Cutting a 12-site piece of the triangular lattice into fragments: lower bounds in the attractive Hubbard model

The sites, with one orbital each, lie on a triangular grid:

 1   2
   3   4       5
 6   7   8   9  10
      11  12

The 20 nearest-neighbour bonds are 1–2–3–4, 6–7–8–9–10, 11–12, 1–3, 2–4, 3–6, 3–7, 4–7, 4–8, 5–9, 5–10, 7–11, 8–11, 8–12 and 9–12. The Hamiltonian is H = −Σ tᵢⱼhᵢⱼ + U Σ nᵢ↑nᵢ↓, where hᵢⱼ = Σσ (c†ᵢσ cⱼσ + h.c.) hops along a bond. The hopping tᵢⱼ is 2 on 9–12, and 1 on the other bonds, with U = −6.

We bound E₀, the lowest energy of this finite lattice model with 12 electrons, using interacting pieces of at most six sites.

Bounds are rounded outwards (lower ones down, upper ones up, after a tiny safety margin that can shift even round values). Gaps and percentages come from the printed numbers.

From above, the best determinant found gives −42.493 and a Lanczos vector of spin 0 over 853,776 determinants gives E₀ ≤ −44.323, with a hopping energy of −14.3. For a lower bound, put xᵢ = nᵢ − 1 and qᵢ = xᵢ²/2. Since Σxᵢ = 0, the on-site terms equal −6Σqᵢ, and any multiple μΣxᵢ can be subtracted. If H is cut into pieces, E₀ is at least the sum of their lowest eigenvalues, each taken over all electron numbers N and spins S (Anderson's bound).

Start with the bonds. Each term is shared equally among those of the 20 pieces that contain it. Here μ = 0. Like pieces share a row.

piece | how many | N, S | energy ≥
−h₁₂ − 3q₁ − 2q₂ | 1 | 2, 0 | −3.6085
−h₁₃ − 3q₁ − 1.2q₃ | 3 | 2, 0 | −3.3089
−h₂₃ − 2q₂ − 1.2q₃ | 4 | 2, 0 | −2.9541
−h₂₄ − 2q₂ − (3/2)q₄ | 1 | 2, 0 | −3.0581
−h₃₄ − 1.2q₃ − 1.5q₄ | 4 | 2, 0 | −2.7859
−h₃₇ − 1.2(q₃ + q₇) | 2 | 2, 0 | −2.6881
−h₅₉ − 3q₅ − (3/2)q₉ | 2 | 2, 0 | −3.4197
−h₅,₁₀ − 3(q₅ + q₁₀) | 1 | 2, 0 | −4.0001
−2h₉,₁₂ − (3/2)q₉ − 2q₁₂ | 1 | 2, 0 | −4.9696
−h₁₁,₁₂ − 2(q₁₁ + q₁₂) | 1 | 2, 0 | −3.2361

So E₀ ≥ −3.6085 − 3×3.3089 − 4×2.9541 − 3.0581 − 4×2.7859 − 2×2.6881 − 2×3.4197 − 4.0001 − 4.9696 − 3.2361 = −63.9747. The pieces' ground states disagree: ⟨q₉⟩ is 0.303 in {9, 12} but 0.373 in {9, 10} (the symmetry-averaged trial state has 0.373). Moving a little of a term to the piece where it contributes the higher energy raises the sum.

The next table tunes the shares, then adds a free-electron piece that spans the whole graph (its minimum is −Σ|one-electron levels|), and then lets overlapping pieces trade terms Sᵢ·Sⱼ, xᵢxⱼ and longer hops that cancel in the sum. Each entry has its own tuned μ. A piece that lies inside a larger one is dropped.

pieces | how many | sites in each | equal | tuned | free piece | trades | gap/hopping energy | seconds
bonds | 20 | 2 | −63.98 | −63.70 | −52.08 | −52.08 | 54% | 2.8
stars (a site and its neighbours) | 5 | 5–6 | −46.48 | −45.17 | −45.17 | −45.03 | 4.9% | 17
connected triples | 37 | 3 | −54.31 | −49.66 | −48.67 | −48.48 | 29% | 16
triangles | 9 | 3 | −50.85 | −49.90 | −48.75 | −48.71 | 31% | 2.0
connected sets of four | 66 | 4 | −52.94 | −46.67 | −46.67 | −46.44 | 15% | 220
fused triangles (joined in pairs where they share a bond) | 8 | 3–4 | −48.88 | −47.00 | −46.96 | −46.82 | 17% | 2.3

For the stars, the three steps remove 61%, 0% and 6% of the equal shares' gap.

Here is a whole certificate on the stars, with the shares from the column “tuned” rounded. Here μ = 0.25. A piece's slack is its mean in the trial state less its bound.

piece | copies | N, S | energy ≥ | slack
−(h₁₂ + h₁₃) − 0.91h₂₃ − 0.63h₂₄ − 0.6h₃₄ − 0.74h₃₆ − 0.46h₃₇ − 0.15h₄₇ − 0.23h₆₇ − 6q₁ − 5.36q₂ − 5.98q₃ − 1.13q₄ − 2.76q₆ + 0.11q₇ − 0.25x₁ − 0.26x₂ − 0.19x₃ − 0.07x₄ − 0.11x₆ − 0.1x₇ | 1 | 7, 1/2 | −12.801 | 0.122
−0.09h₂₃ − 0.37h₂₄ − 0.26h₃₄ − 0.08(h₃₇ + h₇₈) − 0.28h₄₇ − 0.39h₄₈ − 0.64q₂ + 0.02q₃ − 3.6q₄ − 0.04q₇ − 0.36q₈ + 0.01(x₂ + x₈) − 0.18x₄ − 0.03x₇ | 1 | 4, 0 | −3.047 | 0.163
−0.14h₃₄ − 0.26h₃₆ − 0.46h₃₇ − 0.56h₄₇ − 0.18h₄₈ − 0.77h₆₇ − 0.44h₇₈ − 0.52h₇,₁₁ − 0.05h₈,₁₁ − 0.04q₃ − 1.34q₄ − 3.24q₆ − 5.67q₇ − 0.25q₈ − 0.61q₁₁ − 0.06x₃ − 0.09x₄ − 0.14x₆ − 0.08x₇ − 0.05x₈ | 1 | 8, 0 | −6.947 | 0.202
−0.01h₄₇ − 0.43h₄₈ − 0.48(h₇₈ + h₇,₁₁) − 0.68h₈₉ − 0.95h₈,₁₁ − 0.9h₈,₁₂ − 1.03h₉,₁₂ − h₁₁,₁₂ + 0.07q₄ − 0.4q₇ − 5.41q₈ − 1.38q₉ − 5.39q₁₁ − 4.8q₁₂ + 0.09x₄ − 0.04x₇ − 0.15x₈ − 0.1x₉ − 0.25x₁₁ − 0.34x₁₂ | 1 | 6, 0 | −11.337 | 0.256
−(h₅₉ + h₅,₁₀ + h₉,₁₀) − 0.32h₈₉ − 0.1h₈,₁₂ − 0.97h₉,₁₂ − 6(q₅ + q₁₀) + 0.02q₈ − 4.62q₉ − 1.2q₁₂ − 0.25(x₅ + x₁₀) − 0.06x₈ − 0.15x₉ + 0.09x₁₂ | 1 | 6, 0 | −11.044 | 0.109

So E₀ ≥ −12.801 − 3.047 − 6.947 − 11.337 − 11.044 = −45.176. The slacks add up to 0.852, which is this certificate's gap up to rounding, and 30% of that lies in the piece on {4, 7, 8, 9, 11, 12}. The best entry in the table of all the cuts gives −45.03 ≤ E₀ ≤ −44.323.